# Selected configuration interaction with a rigorous bound on everything left out: 5 electrons in 5 orbitals of H₂N···H···SH with H1 1.24 Å from N and 1.56 Å from S

The reacting complex H₂N···H···SH, with H1 1.24 Å from N and 1.56 Å from S, in a straight line. Bond lengths in Å: N–H4 1.01. We keep 5 electrons in 5 localized ROHF/6-31G orbitals of the doublet, and freeze the other 22. Filled in the mean field: 1 = σ(N–H4), 2 = σ(N–H1–S). Half filled: 3 = p(N) − p(S). Empty: 4 = σ*(N–H4), 5 = σ*(N–H1–S). The exchange integrals (pq|pq) listed below are rounded up, to keep the repulsion positive.

H = Σ h_pq E_pq + ½ Σ (pq|rs) (E_pq E_rs − δ_qr E_ps), where E_pq = a†_p↑ a_q↑ + a†_p↓ a_q↓. It is defined by these rounded integrals, in millihartree, with h_pq = h_qp and (pq|rs) = (qp|rs) = (rs|pq). Any others are zero.
h11 = −2681, h22 = −2266, h33 = −1753, h44 = −1615, h55 = −1522, h12 = −118, h13 = 48, h14 = −243, h15 = −64, h23 = 332, h24 = −5, h25 = 39, h34 = 9, h35 = 306, h45 = −17
(11|11) = 761, (11|22) = 372, (11|33) = 352, (11|44) = 676, (11|55) = 389, (22|22) = 522, (22|33) = 395, (22|44) = 346, (22|55) = 540, (33|33) = 389, (33|44) = 329, (33|55) = 406, (44|44) = 661, (44|55) = 364, (55|55) = 589
(12|12) = 17, (13|13) = 24, (14|14) = 170, (15|15) = 16, (23|23) = 119, (24|24) = 10, (25|25) = 127, (34|34) = 14, (35|35) = 88, (45|45) = 13
(11|12) = 7, (11|13) = 5, (11|14) = 49, (11|15) = 18, (11|23) = −144, (11|24) = 8, (11|25) = 45, (11|34) = −9, (11|35) = −130, (11|45) = −1, (22|12) = 22, (22|13) = −25, (22|14) = 70, (22|15) = 17, (22|23) = −45, (22|25) = −87, (22|34) = 2, (22|35) = −42, (22|45) = −1, (33|12) = 9, (33|13) = −12, (33|14) = 70, (33|15) = 9, (33|23) = −19, (33|24) = −2, (33|25) = 18, (33|34) = 7, (33|35) = −21, (33|45) = −4, (44|12) = −1, (44|13) = 11, (44|14) = 8, (44|15) = 10, (44|23) = −129, (44|24) = 5, (44|25) = 43, (44|34) = −7, (44|35) = −118, (44|45) = −7, (55|12) = 20, (55|13) = −24, (55|14) = 86, (55|15) = 18, (55|23) = −53, (55|24) = −1, (55|25) = −98, (55|34) = 4, (55|35) = −51, (55|45) = −4
(12|13) = −19, (12|14) = 9, (12|15) = 14, (12|23) = −9, (12|24) = 8, (12|25) = −3, (12|34) = −10, (12|35) = −5, (12|45) = 10, (13|14) = −9, (13|15) = −16, (13|23) = 2, (13|24) = −10, (13|25) = 5, (13|34) = 12, (13|45) = −11, (14|15) = 7, (14|23) = −48, (14|24) = −12, (14|25) = 26, (14|34) = 13, (14|35) = −47, (14|45) = −5, (15|23) = −7, (15|24) = 9, (15|34) = −10, (15|35) = −6, (15|45) = 11, (23|24) = 4, (23|25) = −21, (23|34) = 2, (23|35) = 93, (23|45) = 6, (24|25) = −2, (24|34) = −11, (24|35) = 4, (24|45) = 10, (25|34) = 3, (25|35) = −22, (25|45) = −3, (34|45) = −11, (35|45) = 7

Proved bounds are rounded outwards, and the gaps between them come from the printed numbers. Means, estimates and other approximate numbers below are rounded one at a time, so a list of them can miss its exact total in the last digit, and one that shows as zero may just be small.

Let E be the lowest energy of 5 electrons with total spin 1/2. Diagonalizing H among a few configurations gives an upper bound, and second-order perturbation theory estimates what the others add. The aim is to turn that estimate into a lower bound, without using any matrix element between two of the others. Write n1 = E_11, T12 = E_12 + E_21 and so on.

## A cheap bound that depends only on the occupations

Let δn = n − (2, 2, 1, 0, 0), and let X_pq be δn_p for p = q and T_pq for p < q. Let W = ½ Σ (pq|rs) X_pq X_rs, summed over p ≤ q and r ≤ s. Then H − W is a one-electron operator, which is h plus the mean field's Hartree potential, less its Hartree energy and the self-interaction ½ Σ (pr|rq) E_pq:
H − W = −8004.5 − 557 δn1 − 480.5 δn2 − 187 δn3 + 324 δn4 + 325.5 δn5 − 60.5 T12 + 0.5 T13 + 21 T14 + T15 − 7 T23 + 2.5 T24 + 7 T25 + T34 + T35 − 22 T45
Completing the square on each T in W leaves a screened repulsion between the δn alone. Rounded, with its diagonal lowered until an exact Cholesky factorization shows that W − W′ is a sum of squares, it is
W′ = 225 δn1² + 176 δn2² + 162.5 δn3² + 205 δn4² + 180.5 δn5² + 303 δn1 δn2 + 297 δn1 δn3 + 407 δn1 δn4 + 295 δn1 δn5 + 335 δn2 δn3 + 306 δn2 δn4 + 348 δn2 δn5 + 297 δn3 δn4 + 333 δn3 δn5 + 304 δn4 δn5
Squaring a_p ± a_q and its adjoint shows that ±T_pq is at most n_p + n_q, at most 4 − n_p − n_q, and so at most 2. Bound each T in H − W by the first of these if the mean field puts fewer than two electrons in p and q, by the second if it puts more, and otherwise by 2. Then H ≥ M, where
M = −8077 − 496 δn1 − 413 δn2 − 181.5 δn3 + 301 δn4 + 302.5 δn5 + W′

From here on, write the occupations in a row, and measure energies from that of the mean-field determinant 22100, which is −7559. M is −518 there, so it is a poor bound by itself. But it is positive for most occupations, and only four of the 51 ways to occupy the orbitals with this spin have M ≤ 0:
22100: −518, 22001: −24, 21200: −283, 12200: −113

## Completing the square on the coupling

Let P project on some chosen occupations, with all their spin couplings, and Q on the rest. Take an energy L below the M of all the rest, and let D = Q (M − L) Q and C = Q H P. Then
H − L = (D + C)† D⁻¹ (D + C) + Q (H − M) Q + [P (H − L) P − C† D⁻¹ C].
The first two terms are nonnegative, so E ≥ L whenever the small matrix in brackets is. That matrix is second-order perturbation theory, with M in its denominators in place of the true energies. In each round below, the matrix in brackets was checked to be positive in exact arithmetic, and the upper bound, which is the lowest eigenvalue of PHP rounded up, was checked too. We stop if the two bounds differ by less than 1 millihartree plus 12% of the upper bound's size. Start with P as the occupations just listed.

## Round 1

P has four states. The upper bound is 0.0, and the highest L that works is −96.9. The lowest eigenvector x of the matrix in brackets has its main weights of about 1.00 on 22100.
For the main occupations outside P, the table shows the length v of the part of Hx that has them, the mean energy H̄ of that part, and how much it lowers the energy of x in perturbation theory and in the bound. The table has up to ten of them, those for which its last column is largest.

| occupations | v | H̄ | M | v²/(H̄ − L) | v²/(M − L) |
| --- | --- | --- | --- | --- | --- |
| 21101 | 114.6 | 904 | 206 | 13.1 | 43.4 |
| 21002 | 20.6 | 1441 | 715 | 0.3 | 0.5 |
| 20201 | 19.1 | 1165 | 443 | 0.3 | 0.7 |
| 20102 | 126.6 | 1678 | 947 | 9.0 | 15.4 |
| 12110 | 15.4 | 795 | 302 | 0.3 | 0.6 |
| 12011 | 61.0 | 1664 | 805 | 2.1 | 4.1 |
| 11210 | 62.1 | 1415 | 534 | 2.6 | 6.1 |
| 11201 | 14.5 | 1378 | 617 | 0.1 | 0.3 |
| 11111 | 44.9 | 1976 | 1032 | 1.0 | 1.8 |
| 02120 | 170.1 | 1906 | 1168 | 14.4 | 22.9 |

Summed over everything outside P, with unrounded values, the energy of x is lowered by about 43.9 in perturbation theory and by 97.0 in the bound.
In the table, the difference is largest for 21101, 20102 and 02120, so move those into P.

## Round 2

P has eight states. The upper bound is −40.2, and the highest L that works is −53.2. The lowest eigenvector x of the matrix in brackets has its main weights of about 0.97 on 22100.

| occupations | v | H̄ | M | v²/(H̄ − L) | v²/(M − L) |
| --- | --- | --- | --- | --- | --- |
| 21002 | 20.7 | 1441 | 715 | 0.3 | 0.6 |
| 20201 | 19.8 | 1165 | 443 | 0.3 | 0.8 |
| 12110 | 18.5 | 835 | 302 | 0.4 | 1.0 |
| 12011 | 46.5 | 1649 | 805 | 1.3 | 2.5 |
| 11210 | 48.1 | 1404 | 534 | 1.6 | 3.9 |
| 11201 | 13.2 | 1395 | 617 | 0.1 | 0.3 |
| 11120 | 26.3 | 1866 | 1091 | 0.4 | 0.6 |
| 11111 | 41.3 | 1925 | 1032 | 0.9 | 1.6 |
| 01121 | 30.1 | 2807 | 1904 | 0.3 | 0.5 |
| 00122 | 24.6 | 3580 | 2657 | 0.2 | 0.2 |

Summed over everything outside P, with unrounded values, the energy of x is lowered by about 6.3 in perturbation theory and by 13.2 in the bound.
In the table, the difference is largest for 12110, 12011, 11210 and 11111, so move those into P.

## Round 3

P has 19 states. The upper bound is −44.2, and the highest L that works is −48.3. The lowest eigenvector x of the matrix in brackets has its main weights of about 0.97 on 22100 and 0.02 on 21101.

Summed over everything outside P, with unrounded values, the energy of x is lowered by about 2.3 in perturbation theory and by 4.3 in the bound.
The two bounds are now close, so stop here.

## Result

So −7607.3 ≤ E ≤ −7603.2 is proved for this Hamiltonian. The window is 4.1 millihartree wide, against the 44.2 by which the upper bound lies below the mean-field determinant. Diagonalizing in floating point gives E ≈ −7605.5, which isn't part of the proof.

# The same method for 5 electrons in 5 orbitals of H₂N···H···SH with H1 1.41 Å from N and 1.44 Å from S

The reacting complex H₂N···H···SH, with H1 1.41 Å from N and 1.44 Å from S, in a straight line. Bond lengths in Å: N–H4 1.01. We keep 5 electrons in 5 localized ROHF/6-31G orbitals of the doublet, and freeze the other 22. Filled in the mean field: 1 = σ(N–H4), 2 = σ(H1–S). Half filled: 3 = p(N). Empty: 4 = σ*(N–H4), 5 = σ*(H1–S). The exchange integrals (pq|pq) listed below are rounded up, to keep the repulsion positive.

H = Σ h_pq E_pq + ½ Σ (pq|rs) (E_pq E_rs − δ_qr E_ps), where E_pq = a†_p↑ a_q↑ + a†_p↓ a_q↓. It is defined by these rounded integrals, in millihartree, with h_pq = h_qp and (pq|rs) = (qp|rs) = (rs|pq). Any others are zero.
h11 = −2652, h22 = −2006, h33 = −2119, h44 = −1604, h55 = −1366, h12 = −29, h13 = 29, h14 = −224, h15 = 23, h23 = 183, h24 = −2, h25 = −191, h35 = −123, h45 = 8
(11|11) = 761, (11|22) = 251, (11|33) = 537, (11|44) = 676, (11|55) = 303, (22|22) = 559, (22|33) = 301, (22|44) = 239, (22|55) = 523, (33|33) = 611, (33|44) = 494, (33|55) = 358, (44|44) = 661, (44|55) = 288, (55|55) = 559
(12|12) = 3, (13|13) = 45, (14|14) = 173, (15|15) = 7, (23|23) = 38, (24|24) = 2, (25|25) = 126, (34|34) = 24, (35|35) = 40, (45|45) = 6
(11|12) = 6, (11|13) = −1, (11|14) = 46, (11|15) = −4, (11|23) = −76, (11|24) = −4, (11|25) = 37, (11|34) = 4, (11|35) = 87, (11|45) = 4, (22|12) = −5, (22|13) = −17, (22|14) = 29, (22|15) = −10, (22|23) = 43, (22|24) = 8, (22|25) = 60, (22|34) = −2, (22|35) = −33, (22|45) = −1, (33|12) = 1, (33|13) = 5, (33|14) = 133, (33|15) = 1, (33|23) = −83, (33|24) = −1, (33|25) = 40, (33|34) = 4, (33|35) = 91, (33|45) = 10, (44|12) = 5, (44|13) = −1, (44|14) = 4, (44|15) = −2, (44|23) = −68, (44|24) = −4, (44|25) = 34, (44|34) = 4, (44|35) = 78, (44|45) = 6, (55|12) = −3, (55|13) = −19, (55|14) = 54, (55|15) = −12, (55|23) = 10, (55|24) = 7, (55|25) = 105, (55|34) = −5, (55|35) = −11, (55|45) = 2
(12|13) = −8, (12|14) = −2, (12|15) = −2, (12|23) = −2, (12|24) = 1, (12|25) = −1, (12|34) = −5, (12|35) = 1, (12|45) = −2, (13|14) = 2, (13|15) = 12, (13|24) = −5, (13|25) = −6, (13|34) = 27, (13|45) = 9, (14|23) = −25, (14|24) = 1, (14|25) = 6, (14|35) = 32, (14|45) = 3, (15|24) = −1, (15|25) = −5, (15|34) = 8, (15|35) = 1, (15|45) = 5, (23|24) = 2, (23|25) = −27, (23|34) = 1, (23|35) = −31, (23|45) = −3, (24|34) = −4, (24|35) = −1, (24|45) = −1, (25|34) = −3, (25|35) = 13, (25|45) = 3, (34|35) = −1, (34|45) = 7, (35|45) = 3

Let E be the lowest energy of 5 electrons with total spin 1/2.

## A cheap bound that depends only on the occupations

Let δn = n − (2, 2, 1, 0, 0), and let X_pq be δn_p for p = q and T_pq for p < q. Let W = ½ Σ (pq|rs) X_pq X_rs, summed over p ≤ q and r ≤ s. Then H − W is a one-electron operator, which is h plus the mean field's Hartree potential, less its Hartree energy and the self-interaction ½ Σ (pr|rq) E_pq:
H − W = −7905.5 − 585.5 δn1 − 449 δn2 − 211 δn3 + 287 δn4 + 275 δn5 − 24.5 T12 − 3.5 T13 + 17.5 T14 + 3 T15 + 53.5 T23 + 2 T24 − 22.5 T25 + 0.5 T34 + 40 T35 + 20.5 T45
Completing the square on each T in W leaves a screened repulsion between the δn alone. Rounded, with its diagonal lowered until an exact Cholesky factorization shows that W − W′ is a sum of squares, it is
W′ = 268.5 δn1² + 185 δn2² + 177 δn3² + 232 δn4² + 183 δn5² + 331 δn1 δn2 + 333 δn1 δn3 + 474 δn1 δn4 + 326 δn1 δn5 + 354 δn2 δn3 + 322 δn2 δn4 + 351 δn2 δn5 + 325 δn3 δn4 + 344 δn3 δn5 + 321 δn4 δn5
Squaring a_p ± a_q and its adjoint shows that ±T_pq is at most n_p + n_q, at most 4 − n_p − n_q, and so at most 2. Bound each T in H − W by the first of these if the mean field puts fewer than two electrons in p and q, by the second if it puts more, and otherwise by 2. Then H ≥ M, where
M = −8093 − 557.5 δn1 − 371 δn2 − 194.5 δn3 + 266 δn4 + 214.5 δn5 + W′

From here on, write the occupations in a row, and measure energies from that of the mean-field determinant 22100, which is −7524. M is −569 there, so it is a poor bound by itself. But it is positive for most occupations, and only five of the 51 ways to occupy the orbitals with this spin have M ≤ 0:
22100: −569, 22010: −24.5, 22001: −144, 21200: −384.5, 12200: −93.5

## Completing the square on the coupling

In each round below, the matrix in brackets was checked to be positive in exact arithmetic, and the upper bound, which is the lowest eigenvalue of PHP rounded up, was checked too. Start with P as the occupations just listed.

## Round 1

P has five states. The upper bound is 0.0, and the highest L that works is −84.1. The lowest eigenvector x of the matrix in brackets has its main weights of about 0.93 on 22100 and 0.06 on 21200.

| occupations | v | H̄ | M | v²/(H̄ − L) | v²/(M − L) |
| --- | --- | --- | --- | --- | --- |
| 21101 | 87.5 | 713 | 33.5 | 9.6 | 65.1 |
| 20201 | 20.5 | 1321 | 227 | 0.3 | 1.4 |
| 20102 | 114.8 | 1592 | 670 | 7.9 | 17.5 |
| 12110 | 29.0 | 802 | 281 | 0.9 | 2.3 |
| 12011 | 50.5 | 1767 | 709 | 1.4 | 3.2 |
| 11210 | 62.0 | 1526 | 466.5 | 2.4 | 7.0 |
| 02201 | 16.5 | 1802 | 1026 | 0.1 | 0.2 |
| 02120 | 166.4 | 1885 | 1184 | 14.1 | 21.8 |
| 02021 | 20.5 | 2600 | 1615 | 0.2 | 0.2 |
| 01220 | 42.6 | 2312 | 1370.5 | 0.8 | 1.2 |

Summed over everything outside P, with unrounded values, the energy of x is lowered by about 37.8 in perturbation theory and by 120.6 in the bound.
In the table, the difference is largest for 21101, so move that into P.

## Round 2

P has seven states. The upper bound is −2.2, and the highest L that works is −58.8. The lowest eigenvector x of the matrix in brackets has its main weights of about 1.00 on 22100.

| occupations | v | H̄ | M | v²/(H̄ − L) | v²/(M − L) |
| --- | --- | --- | --- | --- | --- |
| 21002 | 12.3 | 1419 | 483.5 | 0.1 | 0.3 |
| 20201 | 24.1 | 1321 | 227 | 0.4 | 2.0 |
| 20102 | 128.4 | 1592 | 670 | 10.0 | 22.6 |
| 12110 | 33.0 | 805 | 281 | 1.3 | 3.2 |
| 12011 | 39.3 | 1756 | 709 | 0.9 | 2.0 |
| 11210 | 32.2 | 1516 | 466.5 | 0.7 | 2.0 |
| 11201 | 8.5 | 1340 | 504 | 0.1 | 0.1 |
| 11111 | 13.2 | 1930 | 887.5 | 0.1 | 0.2 |
| 02201 | 11.6 | 1802 | 1026 | 0.1 | 0.1 |
| 02120 | 172.7 | 1885 | 1184 | 15.3 | 24.0 |

Summed over everything outside P, with unrounded values, the energy of x is lowered by about 29.0 in perturbation theory and by 56.8 in the bound.
In the table, the difference is largest for 20102 and 02120, so move those into P.

## Round 3

P has nine states. The upper bound is −27.8, and the highest L that works is −41.0. The lowest eigenvector x of the matrix in brackets has its main weights of about 0.98 on 22100.

| occupations | v | H̄ | M | v²/(H̄ − L) | v²/(M − L) |
| --- | --- | --- | --- | --- | --- |
| 21002 | 16.3 | 1419 | 483.5 | 0.2 | 0.5 |
| 20201 | 35.0 | 1321 | 227 | 0.9 | 4.6 |
| 12110 | 36.0 | 803 | 281 | 1.5 | 4.0 |
| 12011 | 35.8 | 1746 | 709 | 0.7 | 1.7 |
| 11210 | 29.6 | 1511 | 466.5 | 0.6 | 1.7 |
| 11201 | 7.6 | 1340 | 504 | 0.0 | 0.1 |
| 11111 | 10.7 | 1901 | 887.5 | 0.1 | 0.1 |
| 11102 | 9.9 | 1820 | 951 | 0.1 | 0.1 |
| 02201 | 10.8 | 1802 | 1026 | 0.1 | 0.1 |
| 00122 | 26.9 | 3465 | 2439 | 0.2 | 0.3 |

Summed over everything outside P, with unrounded values, the energy of x is lowered by about 4.5 in perturbation theory and by 13.5 in the bound.
In the table, the difference is largest for 20201, 12110, 12011 and 11210, so move those into P.

## Round 4

P has 16 states. The upper bound is −31.4, and the highest L that works is −33.1. The lowest eigenvector x of the matrix in brackets has its main weights of about 0.98 on 22100.

Summed over everything outside P, with unrounded values, the energy of x is lowered by about 0.8 in perturbation theory and by 1.7 in the bound.
The two bounds are now close, so stop here.

## Result

So −7557.1 ≤ E ≤ −7555.4 is proved for this Hamiltonian. The window is 1.7 millihartree wide, against the 31.4 by which the upper bound lies below the mean-field determinant. Diagonalizing in floating point gives E ≈ −7556.3, which isn't part of the proof.

# The same method for 5 electrons in 5 orbitals of H₂N···H···SH with H1 2.30 Å from N and 1.33 Å from S

The reacting complex H₂N···H···SH, with H1 2.30 Å from N and 1.33 Å from S, in a straight line. Bond lengths in Å: N–H4 1.01. We keep 5 electrons in 5 localized ROHF/6-31G orbitals of the doublet, and freeze the other 22. Filled in the mean field: 1 = σ(N–H4), 2 = σ(H1–S). Half filled: 3 = p(N). Empty: 4 = σ*(N–H4), 5 = σ*(H1–S). The exchange integrals (pq|pq) listed below are rounded up, to keep the repulsion positive.

H = Σ h_pq E_pq + ½ Σ (pq|rs) (E_pq E_rs − δ_qr E_ps), where E_pq = a†_p↑ a_q↑ + a†_p↓ a_q↓. It is defined by these rounded integrals, in units of 10 millihartree, with h_pq = h_qp and (pq|rs) = (qp|rs) = (rs|pq). Any others are zero.
h11 = −250, h22 = −187, h33 = −199, h44 = −147, h55 = −114, h12 = −1, h13 = 2, h14 = −20, h23 = 3, h25 = −16, h35 = −4, h45 = 1
(11|11) = 76, (11|22) = 18, (11|33) = 56, (11|44) = 68, (11|55) = 19, (22|22) = 61, (22|33) = 20, (22|44) = 17, (22|55) = 54, (33|33) = 67, (33|44) = 52, (33|55) = 21, (44|44) = 66, (44|55) = 18, (55|55) = 54
(13|13) = 5, (14|14) = 18, (23|23) = 1, (24|24) = 1, (25|25) = 15, (34|34) = 3, (35|35) = 1
(11|14) = 5, (11|23) = −1, (11|25) = 3, (11|35) = 3, (22|13) = −1, (22|14) = 1, (22|23) = 2, (22|24) = 1, (22|25) = 5, (22|35) = −2, (33|14) = 14, (33|23) = −2, (33|25) = 4, (33|35) = 4, (44|14) = 1, (44|23) = −1, (44|25) = 3, (44|35) = 3, (55|13) = −1, (55|14) = 2, (55|23) = 1, (55|25) = 7, (55|35) = −1
(13|34) = 3, (14|25) = 1, (14|35) = 1, (23|25) = −1

Let E be the lowest energy of 5 electrons with total spin 1/2.

## A cheap bound that depends only on the occupations

Let δn = n − (2, 2, 1, 0, 0), and let X_pq be δn_p for p = q and T_pq for p < q. Let W = ½ Σ (pq|rs) X_pq X_rs, summed over p ≤ q and r ≤ s. Then H − W is a one-electron operator, which is h plus the mean field's Hartree potential, less its Hartree energy and the self-interaction ½ Σ (pr|rq) E_pq:
H − W = −757 − 55.5 δn1 − 48 δn2 − 18.5 δn3 + 31 δn4 + 18 δn5 − T12 + 1.5 T14 + 3 T23 + 1.5 T24 − 2 T25 + T35 + T45
Completing the square on each T in W leaves a screened repulsion between the δn alone. Rounded, with its diagonal lowered until an exact Cholesky factorization shows that W − W′ is a sum of squares, it is
W′ = 32 δn1² + 23 δn2² + 19.5 δn3² + 26.5 δn4² + 22.5 δn5² + 25 δn1 δn2 + 41 δn1 δn3 + 58 δn1 δn4 + 22 δn1 δn5 + 30 δn2 δn3 + 24 δn2 δn4 + 45 δn2 δn5 + 39 δn3 δn4 + 24 δn3 δn5 + 21 δn4 δn5
Squaring a_p ± a_q and its adjoint shows that ±T_pq is at most n_p + n_q, at most 4 − n_p − n_q, and so at most 2. Bound each T in H − W by the first of these if the mean field puts fewer than two electrons in p and q, by the second if it puts more, and otherwise by 2. Then H ≥ M, where
M = −771 − 54.5 δn1 − 44 δn2 − 16.5 δn3 + 30 δn4 + 16 δn5 + W′

From here on, write the occupations in a row, and measure energies from that of the mean-field determinant 22100, which is −718. M is −53 there, so it is a poor bound by itself. But it is positive for most occupations, and only four of the 51 ways to occupy the orbitals with this spin have M ≤ 0:
22100: −53, 22001: −2.5, 21200: −13, 12200: −4.5

## Completing the square on the coupling

In each round below, the matrix in brackets was checked to be positive in exact arithmetic, and the upper bound, which is the lowest eigenvalue of PHP rounded up, was checked too. Start with P as the occupations just listed.

## Round 1

P has four states. The upper bound is −0.02, and the highest L that works is −6.28. The lowest eigenvector x of the matrix in brackets has its main weights of about 1.00 on 22100.

| occupations | v | H̄ | M | v²/(H̄ − L) | v²/(M − L) |
| --- | --- | --- | --- | --- | --- |
| 21110 | 1.41 | 110.0 | 46.5 | 0.02 | 0.04 |
| 21101 | 1.50 | 84.0 | 7.5 | 0.02 | 0.16 |
| 20201 | 0.98 | 142.0 | 42.5 | 0.01 | 0.02 |
| 20120 | 1.00 | 311.0 | 197 | 0.00 | 0.00 |
| 20102 | 15.01 | 145.0 | 69 | 1.49 | 2.99 |
| 12110 | 3.74 | 80.6 | 32 | 0.16 | 0.37 |
| 12011 | 1.14 | 179.0 | 83.5 | 0.01 | 0.01 |
| 11210 | 0.28 | 170.5 | 71 | 0.00 | 0.00 |
| 11111 | 1.98 | 191.5 | 92.5 | 0.02 | 0.04 |
| 02120 | 17.99 | 184.0 | 118 | 1.70 | 2.60 |

Summed over everything outside P, with unrounded values, the energy of x is lowered by about 3.43 in perturbation theory and by 6.25 in the bound.
In the table, the difference is largest for 20102 and 02120, so move those into P.

## Round 2

P has six states. The upper bound is −3.27, and the highest L that works is −4.13. The lowest eigenvector x of the matrix in brackets has its main weights of about 0.98 on 22100.

| occupations | v | H̄ | M | v²/(H̄ − L) | v²/(M − L) |
| --- | --- | --- | --- | --- | --- |
| 21110 | 1.40 | 110.0 | 46.5 | 0.02 | 0.04 |
| 21101 | 1.64 | 84.0 | 7.5 | 0.03 | 0.23 |
| 21002 | 0.33 | 138.0 | 64 | 0.00 | 0.00 |
| 20201 | 1.49 | 142.0 | 42.5 | 0.02 | 0.05 |
| 20120 | 0.99 | 311.0 | 197 | 0.00 | 0.00 |
| 12110 | 3.99 | 79.0 | 32 | 0.19 | 0.44 |
| 12011 | 0.97 | 179.0 | 83.5 | 0.01 | 0.01 |
| 11111 | 1.56 | 191.5 | 92.5 | 0.01 | 0.03 |
| 01220 | 0.45 | 246.0 | 156 | 0.00 | 0.00 |
| 00122 | 3.33 | 331.0 | 240 | 0.03 | 0.05 |

Summed over everything outside P, with unrounded values, the energy of x is lowered by about 0.31 in perturbation theory and by 0.85 in the bound.
In the table, the difference is largest for 21101 and 12110, so move those into P.

## Round 3

P has ten states. The upper bound is −3.50, and the highest L that works is −3.70. The lowest eigenvector x of the matrix in brackets has its main weights of about 0.98 on 22100.

Summed over everything outside P, with unrounded values, the energy of x is lowered by about 0.10 in perturbation theory and by 0.19 in the bound.
The two bounds are now close, so stop here.

## Result

So −721.70 ≤ E ≤ −721.50 is proved for this Hamiltonian. The window is 0.20 wide (about 2.0 millihartree), against the 3.5 by which the upper bound lies below the mean-field determinant. Diagonalizing in floating point gives E ≈ −721.60, which isn't part of the proof.